Two unequal rooms joined by one door

The hard box 0 < x < 10, 0 < y < 3 has a thin hard wall at x = 6, open for 1 < y < 2. Bound the lowest levels of the continuum −∇².

Bounds, including those on the lowest level's shift, are rounded outwards (lower ones down, upper ones up). Gaps, percentages and the shift come from the printed numbers.

Without the wall, the first levels are 109π²/900 = 1.195 and 34π²/225 = 1.491. With the door shut, the first is 5π²/36 = 1.37078. At energy E, the mode sin qy with q = mπ/3 has κ = √(q² − E), and with unit value at the wall and zero at both ends, its slope drops there by D = κ(coth 6κ + coth 4κ).

Weinstein's method lowers the levels by relaxing ψ = 0 on the wall to the single condition ∫gψ dy = 0. Take g = 1 on (0, 0.75), 4 on (0.75, 1), 4 on (2, 2.25) and 1 on (2.25, 3), so that G = ∫g sin qy dy = [1 + 3 cos(3q/4) − 4 cos(q) + 4 cos(2q) − 3 cos(9q/4) − cos(3q)]/q. At E = 1.35:

m | κ | D | G | G²/D ≤
1 | 0.503366i | −4.365 | 2.1416 | −1.050
3 | 2.919 | 5.838 | 1.833 | 0.576
5 | 5.105 | 10.21 | −1.192 | 0.140
7 | 7.238 | 14.48 | 0.306 | 0.007
9 | 9.353 | 18.71 | 1.511 | 0.123
11 | 11.46 | 22.92 | −0.542 | 0.013
13 | 13.564 | 27.13 | −0.459 | 0.008
15 | 15.665 | 31.33 | 0.907 | 0.027
17 | 17.764 | 35.53 | 0.126 | 0.001
19 | 19.863 | 39.73 | −0.314 | 0.003

The modes that the table skips have G = 0. The later terms add at most 0.011, for a total of at most −0.141. A negative total means that the constraint removes the one level below E, so λ₁ ≥ 1.35. From above, let ψ solve −∇²ψ = Eψ in each room. Across the door it is piecewise linear, with 0 at the ends and 1 at 1.5. Its transform is F = [−2 sin(q) + 4 sin(3q/2) − 2 sin(2q)]/q². At E = 1.37:

m | κ | D | F | F²D ≤
1 | 0.5228549i | −117.45 | 0.48868 | −28.04
3 | 2.9154 | 5.831 | −0.405 | 0.96
5 | 5.103 | 10.21 | 0.272 | 0.76
7 | 7.236 | 14.47 | −0.139 | 0.28
9 | 9.352 | 18.70 | 0.045 | 0.04
11 | 11.46 | 22.92 | −0.004 | 0.01
13 | 13.563 | 27.13 | 0.003 | 0.01
15 | 15.664 | 31.33 | −0.016 | 0.01
17 | 17.764 | 35.53 | 0.0236 | 0.02
19 | 19.86 | 39.72 | −0.019 | 0.02

The modes that the table skips have F = 0. The later terms add at most 0.03, for a total of at most −25.9. This has the sign of ∫|∇ψ|² − Eψ², so λ₁ ≤ 1.37. With several functions of each kind the sums become matrices, whose negative eigenvalues count the levels. The first row below starts afresh, with a constant g on each piece of wall and a single hat function in each door, and later rows subdivide these, most finely near the wall's tips.

functions g, ψ | λ₁ | λ₂ | λ₃ | λ₄ | λ₁'s gap/shift | time
2, 1 | 1.341 to 1.361 | 1.630 to 1.680 | 2.104 to 2.155 | 3.07 to 3.34 | 132% | 70 ms
6, 3 | 1.3532 to 1.3578 | 1.659 to 1.673 | 2.133 to 2.147 | 3.219 to 3.293 | 30% | 0.1 s
12, 7 | 1.3549 to 1.3562 | 1.664 to 1.668 | 2.138 to 2.142 | 3.247 to 3.266 | 8.6% | 0.2 s
26, 17 | 1.355506 to 1.355594 | 1.665 to 1.666 | 2.139 to 2.141 | 3.255 to 3.257 | 0.58% | 0.2 s

The shift of λ₁ from the shut room is 0.01518 to 0.01528, and the table divides by the first. That is 8.6% of what removing the wall would give, with 33% of it open.